Three electrons on a sphere around a monopole

Three electrons move on a continuous sphere of radius R = 1 bohr, pierced evenly by three flux quanta (all Landau levels, no Zeeman term). In units of R and ħ²/mR², and with kinetic momenta π, H = Σ½πᵢ² + ΣV over three pairs, with V = 1/r along the chord r. E is the lowest level with S = 1/2, L = 7/2.

Bounds are rounded outwards (lower ones down, upper ones up). Gaps come from the printed numbers.

Shells l = 3/2, 5/2, 7/2, 9/2, … have energies 0.75, 3.25, 6.75, 11.25, … This symmetry first occurs in the configuration (3/2)³, and has 1, 3, 4, 4, 2, 8, 3, … multiplets at kinetic energies 2.25, 4.75, 7.25, 8.25, 9.75, 10.75, 12.75, … So r ≤ 2 gives E ≥ 2.25 + 3 × 0.5 = 3.75.

In Legendre polynomials 1/r = ΣPₖ and r = 4/3 − (4/5)P₁ − (4/21)P₂ − (4/45)P₃ − … By exchange symmetry and angular momentum J, that state and the first of some other symmetries have these numbers of pairs.
pair | J | ⟨1/r⟩ = ⟨P₀⟩ + ⟨P₁⟩ + … | ⟨r⟩ | S = 1/2, L = 7/2 | S = 1/2, L = 5/2 | S = 3/2, L = 3/2 | S = 1/2, L = 3/2
(3/2)², antisymmetric | 0 | 1 − 3/5 + 1/5 − 1/35 = 4/7 | 16/9 | 0 | 0 | 1/2 | 5/4
(3/2)², antisymmetric | 2 | 1 − 3/25 − 3/25 − 1/175 = 132/175 | 2288/1575 | 3/2 | 3/2 | 5/2 | 1/4
(3/2)², symmetric | 1 | 1 − 11/25 + 1/25 + 3/175 = 108/175 | 176/105 | 0 | 7/10 | 0 | 9/20
(3/2)², symmetric | 3 | 1 + 9/25 + 1/25 + 1/1225 = 1716/1225 | 2288/2205 | 3/2 | 4/5 | 0 | 21/20
For S = 1/2, L = 7/2, first order is 2.25 + 1 × (1.1314 + 2.1012), so E ≤ 5.483. Bazley's V ≥ Π(ΠV⁻¹Π)⁻¹Π, with Π projecting on this configuration, puts 1/⟨r⟩ for ⟨1/r⟩, giving 2.25 + 1 × (1.0326 + 1.4456) ≈ 4.728. The untouched levels start at 4.75, so E ≥ 4.728.

Projecting V + c on all products under a kinetic cut leaves the others above cut − 3c. For example 1/(V + 11) ≈ 0.0838 − 0.00577P₁ − 0.00491P₂ − 0.00428P₃ − … Against Rayleigh–Ritz there, relative to the Coulomb shift 2.89:
cut | multiplets | c | lower | upper | gap | time
7.25 | 4 | 0.7 | 4.953 | 5.245 | 10% | 10 ms
9.75 | 12 | 1.5 | 5.030 | 5.186 | 5.4% | 30 ms
13.25 | 25 | 2.7 | 5.062 | 5.164 | 3.5% | 50 ms
18.75 | 56 | 4.5 | 5.082 | 5.154 | 2.5% | 0.14 s
26.75 | 115 | 7.2 | 5.098 | 5.146 | 1.7% | 0.50 s
38.25 | 234 | 11 | 5.108 | 5.142 | 1.2% | 6.5 s (with set-up for all rows)
At the last cut c = 0 would give 5.073. Altogether 5.108 ≤ E ≤ 5.142. In the trial state's main configurations, the projected (and trial) state has weight 0.927 (0.918) in (3/2)³, 0.063 (0.069) in (3/2)²(5/2), 0.007 (0.008) in (3/2)(5/2)², 0.002 (0.002) in (3/2)(5/2)(7/2) and 0.001 (0.001) in (3/2)²(7/2), and its pairs average P₁ ≈ −0.022 (−0.028), P₂ ≈ −0.073 (−0.076) and P₃ ≈ −0.012 (−0.013).

The same method encloses those other symmetries' lowest levels.
symmetry | first in | first order | lowest level | against E
S = 1/2, L = 5/2 | (3/2)³ | 2.25 + 1 × (1.1314 + 0.4320 + 1.1207) ≈ 4.934 | [4.718, 4.739] | 0.369 to 0.424 below
S = 3/2, L = 3/2 | (3/2)³ | 2.25 + 1 × (0.2857 + 1.8857) ≈ 4.421 | [4.38776, 4.38852] | 0.71948 to 0.75424 below
S = 1/2, L = 3/2 | (3/2)³ | 2.25 + 1 × (0.7143 + 0.1886 + 0.2777 + 1.4709) ≈ 4.902 | [4.668, 4.699] | 0.409 to 0.474 below